Casimir bounds for spins 1/2 on a centred wheel with 11 spokes

All 12 sites have spin s = 1/2. H = Σ J Sᵢ·Sⱼ over 22 bonds:
J = 3 on 1–12, 2–12, 3–12, 4–12, 5–12, 6–12, 7–12, 8–12, 9–12, 10–12, 11–12
J = 2 on 1–2, 1–11, 2–3, 3–4, 4–5, 5–6, 6–7, 7–8, 8–9, 9–10, 10–11
Bound E₀, the lowest of its 4096 energies, by splitting H into solvable pieces.

Bounds are rounded outwards (lower ones down, upper ones up). Gaps, the slack and its shares come from the printed numbers.

If H is a sum of pieces, E₀ is at least the sum of their lowest eigenvalues. S(A) sums the spins on the sites A, so S(A)² = Σ s(s+1) + 2Σ Sᵢ·Sⱼ. Two such spins of sizes a and b, coupled to c (written a ⊗ b → c), have S(A)·S(B) = [c(c+1) − a(a+1) − b(b+1)]/2. Images are under the 22 symmetries generated by (2 11)(3 10)(4 9)(5 8)(6 7) and (1 2 3 4 5 6 7 8 9 10 11).

Minimizing each bond, E₀ ≥ −11×2×(1/2)×(1/2 + 1) − 11×3×(1/2)×(1/2 + 1) = −41.25. That would need S₁₂·S(1…11) = −11×0.75 = −8.25, below its minimum −3.25.

A star is a site with some of its neighbours. A linear program shares the couplings among stars:
  2 S₁₂·S(1…11) ≥ −2×(1/2)×(11/2 + 1) = −6.5
  S₁·S(2,11,12) ≥ −(1/2)×(3/2 + 1) = −1.25 [11 images]
Pairs in several pieces get their full J: 2×1 = 2 on 1–2; 2 + 1 = 3 on 1–12 (and pairs equivalent by symmetry). So E₀ ≥ −6.5 − 11×1.25 = −20.25. No weights do better: ⟨Sᵢ·Sⱼ⟩ = −21/44 on 1–2, 1–11, 2–3, 3–4, 4–5, 5–6, 6–7, 7–8, 8–9, 9–10, 10–11; −13/44 on 1–12, 2–12, 3–12, 4–12, 5–12, 6–12, 7–12, 8–12, 9–12, 10–12, 11–12 obeys all such inequalities at this energy. But it makes S(1,2,12)² = 2.25 + 2×(−21/44 − 2×13/44) = 5/44, below its minimum 0.75.

Adding triangles:
  0.25 S₁·S(2,11) ≥ −0.25×(1/2)×(1 + 1) = −0.25 [11 images]
  0.75 S(1,2,12)² ≥ 0.75×(1/2)×(3/2) = 0.5625 [11 images]
Pairs in several pieces get their full J: 1.5 + 2×0.25 = 2 on 1–2; 2×1.5 = 3 on 1–12 (and pairs equivalent by symmetry). Subtract the squares' s(s+1) terms, 24.75×0.75 = 18.5625. So E₀ ≥ −11×0.25 + 11×0.5625 − 18.5625 = −15.125. Bicliques such as S(1,3)·S(2,12) gain nothing.

S(A)², S(B)² and S(A)·S(B) commute, so mixed pieces are solvable too, bonded or not:
  (630/379) S₁₂·S(1…11) + (45/379) S(1…11)² is least at 1/2 ⊗ 7/2 → 3: (630/379)×(−9/4) + (45/379)×(63/4) = −2835/1516
  −(39/379) S₁·S(3,4,5,6,12) + (13/758) S(3,4,5,6,12)² is least at 1/2 ⊗ 3/2 → 2: −(39/379)×(3/4) + (13/758)×(15/4) = −39/3032 [22 images]
  −(27/379) S₁·S(3,4,5,10,12) + (9/758) S(3,4,5,10,12)² is least at 1/2 ⊗ 3/2 → 2: −(27/379)×(3/4) + (9/758)×(15/4) = −27/3032 [22 images]
  −(24/379) S₁·S(3,6,7,10,12) + (4/379) S(3,6,7,10,12)² is least at 1/2 ⊗ 3/2 → 2: −(24/379)×(3/4) + (4/379)×(15/4) = −3/379 [11 images]
  (273/379) S₁·S(2,11,12) + (91/758) S(2,11,12)² is least at 1/2 ⊗ 3/2 → 1: (273/379)×(−5/4) + (91/758)×(15/4) = −1365/3032 [11 images]
  −(17/379) S₁·S₃ ≥ −(17/379)×(1/2)×(1/2) = −17/1516; likewise S₁·S₁₀, S₂·S₄, S₂·S₁₁, S₃·S₅, S₄·S₆, S₅·S₇, S₆·S₈, S₇·S₉, S₈·S₁₀ and S₉·S₁₁
Pairs in several pieces get their full J: 2×273/379 + 90/379 + 6×13/379 + 4×9/379 + 8/379 = 2 on 1–2; 91/379 + 90/379 + 4×13/379 + 2×9/379 − 17/379 − 2×24/379 − 4×27/379 − 2×39/379 = 0 on 1–3; 90/379 + 2×13/379 + 2×8/379 − 2×27/379 − 2×39/379 = 0 on 1–4; 90/379 + 2×9/379 + 3×8/379 − 2×27/379 − 2×39/379 = 0 on 1–5; 90/379 + 4×9/379 − 2×24/379 − 2×39/379 = 0 on 1–6; 630/379 + 273/379 + 2×91/379 + 8×13/379 + 8×9/379 + 4×8/379 − 24/379 − 2×27/379 − 2×39/379 = 3 on 1–12 (and pairs equivalent by symmetry). Subtract the squares' s(s+1) terms, (6853/758)×(3/4) = 20559/3032. So E₀ ≥ −2835/1516 − 22×39/3032 − 22×27/3032 − 11×3/379 − 11×1365/3032 − 11×17/1516 − 20559/3032 = −21667/1516.

Any state's mean energy bounds E₀ from above. A collinear state with 2, 3, 5, 7, 9, 11 down frustrates 1–12, 2–3, 4–12, 6–12, 8–12, 10–12 and gives −6×0.75 − 10×0.5 + 0.5 + 5×0.75 = −5.25. In a coupled state Sᵢ acts as gᵢS(A) (projection theorem), with g = 1 at first. Joining A to B adds the energy K times the product S(A)·S(B), where K = Σ J gᵢgⱼ over the bonds between them:
  Align S(2,4) to 1: g = 1/2.
  Align S(5,7) to 1: g = 1/2.
  Align S(8,10) to 1: g = 1/2.
  S(2,4) with S₃, 1 ⊗ 1/2 → 1/2: product (0.75 − 2 − 0.75)/2 = −1, K = 2×2×(1/2) = 2, energy −2; g scales by (2 − 1)/0.75 = 4/3 and −1/3.
  S(2,3,4) with S₁₁, 1/2 ⊗ 1/2 → 1: product (2 − 0.75 − 0.75)/2 = 0.25, K = 0, energy 0; g scales by 1/2 and 1/2.
  S₁ with S(2,3,4,11), 1/2 ⊗ 1 → 1/2: product (0.75 − 0.75 − 2)/2 = −1, K = 2×(1/3) + 2×(1/2) = 5/3, energy −5/3; g scales by (0.75 − 1)/0.75 = −1/3 and 4/3.
  S(8,10) with S₉, 1 ⊗ 1/2 → 1/2: product (0.75 − 2 − 0.75)/2 = −1, K = 2×2×(1/2) = 2, energy −2; g scales by (2 − 1)/0.75 = 4/3 and −1/3.
  S(5,7) with S₆, 1 ⊗ 1/2 → 1/2: product (0.75 − 2 − 0.75)/2 = −1, K = 2×2×(1/2) = 2, energy −2; g scales by (2 − 1)/0.75 = 4/3 and −1/3.
  S(1,2,3,4,11) with S(8,9,10), 1/2 ⊗ 1/2 → 1: product (2 − 0.75 − 0.75)/2 = 0.25, K = 2×(2/3)×(2/3) = 8/9, energy 2/9; g scales by 1/2 and 1/2.
  S(1,2,3,4,8,9,10,11) with S(5,6,7), 1 ⊗ 1/2 → 3/2: product (3.75 − 2 − 0.75)/2 = 0.5, K = 2×(2/9)×(2/3) + 2×(1/3)×(2/3) = 20/27, energy 10/27; g scales by (2 + 0.5)/3.75 = 2/3 and 1/3.
  S(1…11) with S₁₂, 3/2 ⊗ 1/2 → 1: product (2 − 3.75 − 0.75)/2 = −1.25, K = 3×3×(−1/9) + 2×3×(4/27) + 3×(−2/27) + 5×3×(2/9) = 3, energy −3.75.
So E₀ ≤ −3×2 − 5/3 + 2/9 + 10/27 − 3.75 = −1169/108, with S = 1.

method | certified E₀ | relative gap to −11.734
22 bonds | ≥ −41.250 | 252%
+ 2080 stars | ≥ −20.250 | 73%
+ 11 triangles | ≥ −15.125 | 29%
+ 11 bicliques | ≥ −15.125 | 29%
78 pieces as above | ≥ −14.293 | 22%
SDP, ⟨O†O⟩ ≥ 0 for O linear in the spins (6 moments, <0.1 s) | ≥ −20.569 | 75%
SDP, O quadratic (91 moments, 0.1 s) | ≥ −12.315 | 5.0%
collinear | ≤ −5.250 | 55%
coupled | ≤ −10.824 | 7.8%
diagonalization (blocks ≤ 297, <0.1 s) | −11.735 to −11.734 | 0

Uncertified ⟨Sᵢ·Sⱼ⟩, averaged over images, in one of the degenerate ground states (coupled state in brackets): −0.363 (−0.322) on 1–2, −0.114 (−0.114) on 1–12. The last split's slack, −11.734 + 14.293 = 2.559, divides among its pieces by how far their means in that state (from unrounded correlations) exceed their minima:
piece | mean | minimum | share with images
(273/379) S₁·S(2,11,12) + (91/758) S(2,11,12)² | −0.354 | −1365/3032 | 41%
−(39/379) S₁·S(3,4,5,6,12) + (13/758) S(3,4,5,6,12)² | 0.0155 | −39/3032 | 24%
−(27/379) S₁·S(3,4,5,10,12) + (9/758) S(3,4,5,10,12)² | 0.0086 | −27/3032 | 15%
(630/379) S₁₂·S(1…11) + (45/379) S(1…11)² | −1.63 | −2835/1516 | 9%
−(24/379) S₁·S(3,6,7,10,12) + (4/379) S(3,6,7,10,12)² | 0.010 | −3/379 | 8%
−(17/379) S₁·S₃ | −0.007 | −17/1516 | 2%
Rounding makes the shares total 99%.

Diagonalization finds S = 1 for the ground state. It puts other total spins, led by 0, above −11.688, so at least 0.046 higher.